Five strictly correlated electrons in a row of two model atoms

On a continuous line, the density ρ is a sum of normalized peaks, with weights 3.1 for exp(−1.5|x|) and 1.9 for exp(−2|x − 3|). Pairs at distance d repel with w = 1/(d + 1). V is the least mean repulsion of any plan, a joint distribution of the five positions with density ρ.

Bounds on the repulsion are rounded outwards (lower ones down, upper ones up), but the terms of a sum to the nearest. Gaps come from the printed numbers.

Let N(x) be the mean number to the left of x. For falling, convex w, Seidl's plan is optimal (Colombo, De Pascale and Di Marino): draw t uniformly from (0, 1), and put the electrons where N(x) = t, t + 1, t + 2, t + 3 and t + 4. It keeps the count in every interval as steady as whole numbers allow. Here the electrons' territories meet at x = −0.29, 0.23, 1.55 and 2.98.

To bound its energy, cut t into K equal slices. Since w is convex, a pair's mean repulsion in a slice is at least w at its mean distance (Jensen), and at most the chord of w there, drawn across all distances that the positions' ranges allow (w at the least, if they are unbounded). For K = 5, with the chords from unrounded positions:
t | ranges of the positions | mean positions | repulsion ≥ | ≤
0 to 0.2 | −∞ to −1.37, −0.29 to −0.17, 0.23 to 0.36, 1.55 to 2.12, 2.98 to 3.10 | −2.03, −0.23, 0.29, 1.85, 3.04 | 0.3571 + 0.3012 + 0.2049 + 0.1647 + 0.6579 + 0.3247 + 0.2342 + 0.3906 + 0.2667 + 0.4566 ≥ 3.358 | 3.671
0.2 to 0.4 | −1.37 to −0.90, −0.17 to −0.07, 0.36 to 0.52, 2.12 to 2.48, 3.10 to 3.24 | −1.11, −0.12, 0.44, 2.32, 3.16 | 0.5025 + 0.3922 + 0.2257 + 0.1898 + 0.6410 + 0.2907 + 0.2336 + 0.3472 + 0.2688 + 0.5435 ≥ 3.635 | 3.674
0.4 to 0.6 | −0.90 to −0.63, −0.07 to 0.02, 0.52 to 0.74, 2.48 to 2.71, 3.24 to 3.44 | −0.7595, −0.0233, 0.6265, 2.6013, 3.3349 | 0.5760 + 0.4191 + 0.2293 + 0.1963 + 0.6061 + 0.2759 + 0.2295 + 0.3362 + 0.2697 + 0.5768 ≥ 3.714 | 3.744
0.6 to 0.8 | −0.63 to −0.44, 0.02 to 0.12, 0.74 to 1.05, 2.71 to 2.86, 3.44 to 3.79 | −0.53, 0.07, 0.89, 2.79, 3.60 | 0.6250 + 0.4132 + 0.2315 + 0.1949 + 0.5495 + 0.2688 + 0.2208 + 0.3448 + 0.2695 + 0.5525 ≥ 3.670 | 3.704
0.8 to 1 | −0.44 to −0.29, 0.12 to 0.23, 1.05 to 1.55, 2.86 to 2.98, 3.79 to ∞ | −0.3646, 0.1695, 1.2817, 2.9248, 4.2967 | 0.6518 + 0.3779 + 0.2331 + 0.1766 + 0.4734 + 0.2663 + 0.1950 + 0.3783 + 0.2491 + 0.4216 ≥ 3.423 | 3.684

Averaging over the slices, with the last upper bound standing for V in gap/V:
K | V ≥ | V ≤ | gap/V | time
1 | 3.50 | 5.50 | 56% | 0.01 s
2 | 3.53 | 4.14 | 17% | 0.01 s
5 | 3.5600 | 3.6954 | 3.8% | 0.02 s
20 | 3.5698 | 3.5869 | 0.48% | 0.1 s
100 | 3.57127 | 3.57323 | 0.055% | 0.4 s
500 | 3.571439 | 3.571700 | 0.0073% | 2 s

The dual certificate is the Kantorovich potential u, whose slope at x is the leftward force from the other electrons when one is at x. With u(−∞) = 0, uncertified and from unrounded positions:
x | ρ | N(x) | the others | u′ | u
−3 | 0.026 | 0.017 | −0.3, 0.2, 1.6, 3.0 | 0.18 | 0.83
−2.5 | 0.055 | 0.036 | −0.3, 0.2, 1.7, 3.0 | 0.23 | 0.93
−2 | 0.12 | 0.077 | −0.2, 0.3, 1.8, 3.0 | 0.30 | 1.06
−1.5 | 0.25 | 0.163 | −0.2, 0.3, 2.0, 3.1 | 0.39 | 1.23
−1 | 0.52 | 0.346 | −0.1, 0.5, 2.4, 3.2 | 0.53 | 1.46
−0.5 | 1.1 | 0.733 | 0.1, 0.9, 2.8, 3.6 | 0.66 | 1.76
0 | 2.3 | 1.552 | −0.7, 0.7, 2.7, 3.4 | 0.13 | 1.99
0.5 | 1.1 | 2.374 | −0.9, −0.1, 2.4, 3.2 | −0.38 | 1.90
1 | 0.55 | 2.772 | −0.5, 0.1, 2.8, 3.7 | −0.25 | 1.74
1.5 | 0.34 | 2.984 | −0.3, 0.2, 3.0, 5.1 | −0.11 | 1.65
2 | 0.37 | 3.151 | −1.6, −0.2, 0.3, 3.1 | −0.05 | 1.59
2.5 | 0.75 | 3.413 | −0.9, −0.1, 0.5, 3.3 | 0.08 | 1.60
3 | 1.9 | 4.033 | −2.6, −0.3, 0.2, 1.6 | −0.33 | 1.62
3.5 | 0.71 | 4.642 | −0.6, 0.0, 0.8, 2.7 | −0.49 | 1.39
4 | 0.26 | 4.868 | −0.4, 0.2, 1.2, 2.9 | −0.37 | 1.17
4.5 | 0.097 | 4.951 | −0.3, 0.2, 1.4, 3.0 | −0.28 | 1.01
5 | 0.036 | 4.982 | −0.3, 0.2, 1.5, 3.0 | −0.21 | 0.89

Moving the peaks, with their shapes fixed (K = 200):
centres | V ≥ | V ≤
0, 1.5 | 4.45645 | 4.45742
0, 2.25 | 3.94240 | 3.94329
0, 4.5 | 3.12392 | 3.12466
0, 6 | 2.87756 | 2.87825